Critical couplings of the well 1/(1 + r)⁴, from Birman–Schwinger traces

In the continuum in three dimensions, H = −∇² − g v(r) (ħ = 1, mass ½), with v(r) = 1/(1 + r)⁴. Bound states with ℓ = 0 appear at couplings g₁ < g₂ < …. Bound the first two from the sums Tₙ = Σⱼ gⱼ⁻ⁿ, then repeat for v multiplied by 1/(1 + r)² and for v multiplied by r/(1 + r).

Bounds are rounded outwards (lower ones down, upper ones up). Percentages come from the printed numbers.

At zero energy the reduced radial function obeys f″ = −g v f. Starting from f(∞) = 1, it is regular when the Jost function D(g), its value at r = 0, vanishes. With y = 1 + r and f = Σ(−g)ⁿfₙ, f₀ = 1, the step from v fₙ to fₙ₊₁ turns y^(−p) into y^(2−p)/((p − 1)(p − 2)). With D = Σ(−g)ⁿdₙ:

v f₀ = 1/y⁴
f₁ = 1/(6y²)
d₁ = 1/6 ≈ 0.1666667
v f₁ = 1/(6y⁶)
f₂ = 1/(120y⁴)
d₂ = 1/120 ≈ 0.008333333
v f₂ = 1/(120y⁸)
f₃ = 1/(5040y⁶)
d₃ = 1/5040 ≈ 0.0001984127
v f₃ = 1/(5040y¹⁰)
f₄ = 1/(362880y⁸)
d₄ = 1/362880 ≈ 2.755732×10⁻⁶
d₅ = 1/39916800, d₆ = 1/6227020800

Decimals are shown rounded, and later steps use unrounded values. D is the determinant Π(1 − g/gⱼ) of a positive kernel, so T₁ = d₁, T₂ = d₁T₁ − 2d₂, and so on by Newton's identities:

T₂ = 1/36 − 1/60 = 1/90 ≈ 0.01111111
T₃ = 1/540 − 1/720 + 1/1680 = 1/945 ≈ 0.001058201
T₄ = 1/5670 − 1/10800 + 1/30240 − 1/90720 = 1/9450 ≈ 0.0001058201
T₅ ≈ 0.00001068890, T₆ ≈ 1.082202×10⁻⁶

Positivity means Tₙ^(−1/n) < g₁ < Tₙ₋₁/Tₙ. By Bonferroni's inequalities, the first zero of D cut off at order n is a lower bound for odd n and an upper one for even n. A validated node count gives 9.869604 < g₁ < 9.869605, and brackets give each printed bound's relative error, from the middle of that interval.

n | Tₙ^(−1/n) | Tₙ₋₁/Tₙ | zero at order n
1 | 6.00 (39%) | none | 6.00 (39%)
2 | 9.48 (3.9%) | 15.00 (52%) | none
3 | 9.813 (0.57%) | 10.50 (6.4%) | 9.47 (4.0%)
4 | 9.859 (0.11%) | 10.00 (1.3%) | 9.915 (0.46%)
5 | 9.8676 (0.020%) | 9.900 (0.31%) | 9.8668 (0.028%)
6 | 9.86919 (0.0042%) | 9.8770 (0.075%) | 9.86974 (0.0014%)

Four traces also define a 2×2 Ritz problem, (T₁ − gT₂)(T₃ − gT₄) = (T₂ − gT₃)², or g² − 105g + 945 = 0. Its roots G₁ ≈ 9.9412 and G₂ ≈ 95.059 give g₁ ≤ 9.942, 1.8 times closer than T₃/T₄, and g₂ ≤ 95.1. Taking G₂⁻⁴ ≈ 1.22×10⁻⁸ out of T₄ raises that trace's bound from 9.85956 to g₁ ≥ 9.85985, which removes 2.9% of its error. Taking G₁⁻² ≈ 0.010119 out of T₂ gives g₂ ≥ 31.7, which is 20% below the node count's g₂ ≈ 39.478.

For v multiplied by 1/(1 + r)²:
v f₀ = 1/y⁶
f₁ = 1/(20y⁴)
d₁ = 1/20 = 0.05
v f₁ = 1/(20y¹⁰)
f₂ = 1/(1440y⁸)
d₂ = 1/1440 ≈ 0.0006944444
v f₂ = 1/(1440y¹⁴)
f₃ = 1/(224640y¹²)
d₃ = 1/224640 ≈ 4.451567×10⁻⁶
v f₃ = 1/(224640y¹⁸)
f₄ = 1/(61102080y¹⁶)
d₄ = 1/61102080 ≈ 1.636605×10⁻⁸
T₂ = 1/400 − 1/720 = 1/900 ≈ 0.001111111
T₃ = 1/18000 − 1/28800 + 1/74880 = 1/29250 ≈ 0.00003418803
T₄ = 1/585000 − 1/1296000 + 1/4492800 − 1/15275520 = 49/44752500 ≈ 1.094911×10⁻⁶
Then g² − 351g + 9945 = 0, so 30.914 ≤ g₁ ≤ 31.09 and, from T₂, 114 ≤ g₂ ≤ 320.

For v multiplied by r/(1 + r):
v f₀ = 1/y⁴ − 1/y⁵
f₁ = 1/(6y²) − 1/(12y³)
d₁ = 1/6 − 1/12 = 1/12 ≈ 0.08333333
v f₁ = 1/(6y⁶) − 1/(4y⁷) + 1/(12y⁸)
f₂ = 1/(120y⁴) − 1/(120y⁵) + 1/(504y⁶)
d₂ = 1/120 − 1/120 + 1/504 = 1/504 ≈ 0.001984127
v f₂ = 1/(120y⁸) − 1/(60y⁹) + 13/(1260y¹⁰) − 1/(504y¹¹)
f₃ = 1/(5040y⁶) − 1/(3360y⁷) + 13/(90720y⁸) − 1/(45360y⁹)
d₃ = 1/5040 − 1/3360 + 13/90720 − 1/45360 = 1/45360 ≈ 0.00002204586
v f₃ = 1/(5040y¹⁰) − 1/(2016y¹¹) + 1/(2268y¹²) − 1/(6048y¹³) + 1/(45360y¹⁴)
f₄ = 1/(362880y⁸) − 1/(181440y⁹) + 1/(249480y¹⁰) − 1/(798336y¹¹) + 1/(7076160y¹²)
d₄ = 1/362880 − 1/181440 + 1/249480 − 1/798336 + 1/7076160 = 1/7076160 ≈ 1.413196×10⁻⁷
T₂ = 1/144 − 1/252 = 1/336 ≈ 0.002976190
T₃ = 1/4032 − 1/6048 + 1/15120 = 1/6720 ≈ 0.0001488095
T₄ = 1/80640 − 1/169344 + 1/544320 − 1/1769040 = 19/2446080 ≈ 7.767530×10⁻⁶
Then g² − 210g + 3640 = 0, so 18.942 ≤ g₁ ≤ 19.07 and, from T₂, 66.7 ≤ g₂ ≤ 191.

In these two cases node counts give g₁ ≈ 30.933 and 18.956, and g₂ ≈ 139.53 and 81.887, so g₂/g₁ goes from 4.00 to 4.51 and 4.32. Bargmann's 1/T₁ now falls short of g₁ by 35% and 37%, and T₂^(−1/2) by 3.0% and 3.3%.